An electron in an island with two mirror planes and 9 facets

In nm, the crystal is cut out by z ≥ 0, x + y ≤ 5, y + z ≤ 6 and y + 2z ≤ 8, with their images under sign changes of x and y. Bound the lowest eigenvalue λ of the continuum −∇² with hard walls, and the confinement energy 38.1λ/m meV for an effective mass of m = 0.1 electron masses.

Bounds are rounded outwards (lower ones down, upper ones up). Gaps, percentages and energies in meV come from the printed bounds.

facet | copies | corners | area | distance from (0, 0, 2) | copies×area/distance
z = 0 | 1 | (0, −5, 0), (5, 0, 0), (0, 5, 0), (−5, 0, 0) | 50 | 2 | 25
x + y = 5 | 4 | (5, 0, 0), (0, 5, 0), (0, 5, 1), (1, 4, 2), (5, 0, 4) | 27√2/2 | 5√2/2 | 108/5
y + z = 6 | 2 | (−1, 4, 2), (1, 4, 2), (0, 5, 1) | √2 | 2√2 | 1
y + 2z = 8 | 2 | (−5, 0, 4), (5, 0, 4), (1, 4, 2), (−1, 4, 2) | 12√5 | 4√5/5 | 30

The volume is 100/3 + 90 + 8/3 + 32 = 158, and a ball of that volume has a lower level (Faber–Krahn), so λ ≥ 0.8775. A trial state that is constant on scaled copies of the surface gives λ ≤ π²Σ(area/distance)/(3×volume) ≈ π²×77.600/(3×158.00), at most 1.616.

The section at height z has the area S = 50 for 0 ≤ z ≤ 1, 48 + 4z − 2z² for 1 ≤ z ≤ 2 and 32 + 24z − 8z² for 2 ≤ z ≤ 4. By Faber–Krahn in the plane it costs at least V = (2.4048255…)²π/S, so the lowest level of −f″ + Vf is a lower bound. With each slab's least V, integrate −f″ + Vf = 1.02f downwards from f(4) = 0:

down to z | largest S | V ≥ | −f′/f
3.75 | 9.500 | 1.91 | 4.07
3.5 | 18.00 | 1.00 | 2.02
3.25 | 25.50 | 0.712 | 1.29
3 | 32.00 | 0.567 | 0.884
2.75 | 37.50 | 0.484 | 0.612
2.5 | 42.00 | 0.432 | 0.401
2.25 | 45.50 | 0.399 | 0.221
2 | 48.00 | 0.378 | 0.056
1.75 | 48.88 | 0.371 | −0.107
1.5 | 49.50 | 0.367 | −0.281
1.25 | 49.88 | 0.364 | −0.481
1 | 50.00 | 0.363 | −0.738
0.75 | 50.00 | 0.363 | −1.11
0.5 | 50.00 | 0.363 | −1.78
0.25 | 50.00 | 0.363 | −3.55
0 | 50.00 | 0.363 | −37

With no node, λ ≥ 1.02. Among states even under x → −x and y → −y, Liu's Crouzeix–Raviart bound (9626 faces) puts the first two levels above 1.13 and 2.06. Given the second, Lehmann–Goerisch turns each Ritz upper bound into a lower one, here with polynomials on 59 tetrahedra:

degree | functions | lower | upper | gap/upper | time
2 | 78 | 1.221 | 1.287 | 5.1% | 20 ms
3 | 263 | 1.2587 | 1.2607 | 0.16% | 40 ms
4 | 624 | 1.25981 | 1.26000 | 0.015% | 80 ms
6 | 2110 | 1.259926 | 1.259946 | 0.0016% | 0.4 s

With 1.259926 ≤ λ ≤ 1.259946, the energy is 480.031 to 480.040 meV, of which Faber–Krahn proves 70% and the slices 81%. The lowest level that is odd under x → −x lies in [1.79281, 1.79331], by the same method, so it is 203.02 to 203.22 meV higher. The lowest level that is odd under y → −y lies in [2.12637, 2.12715], by the same method, so it is 330.10 to 330.42 meV higher.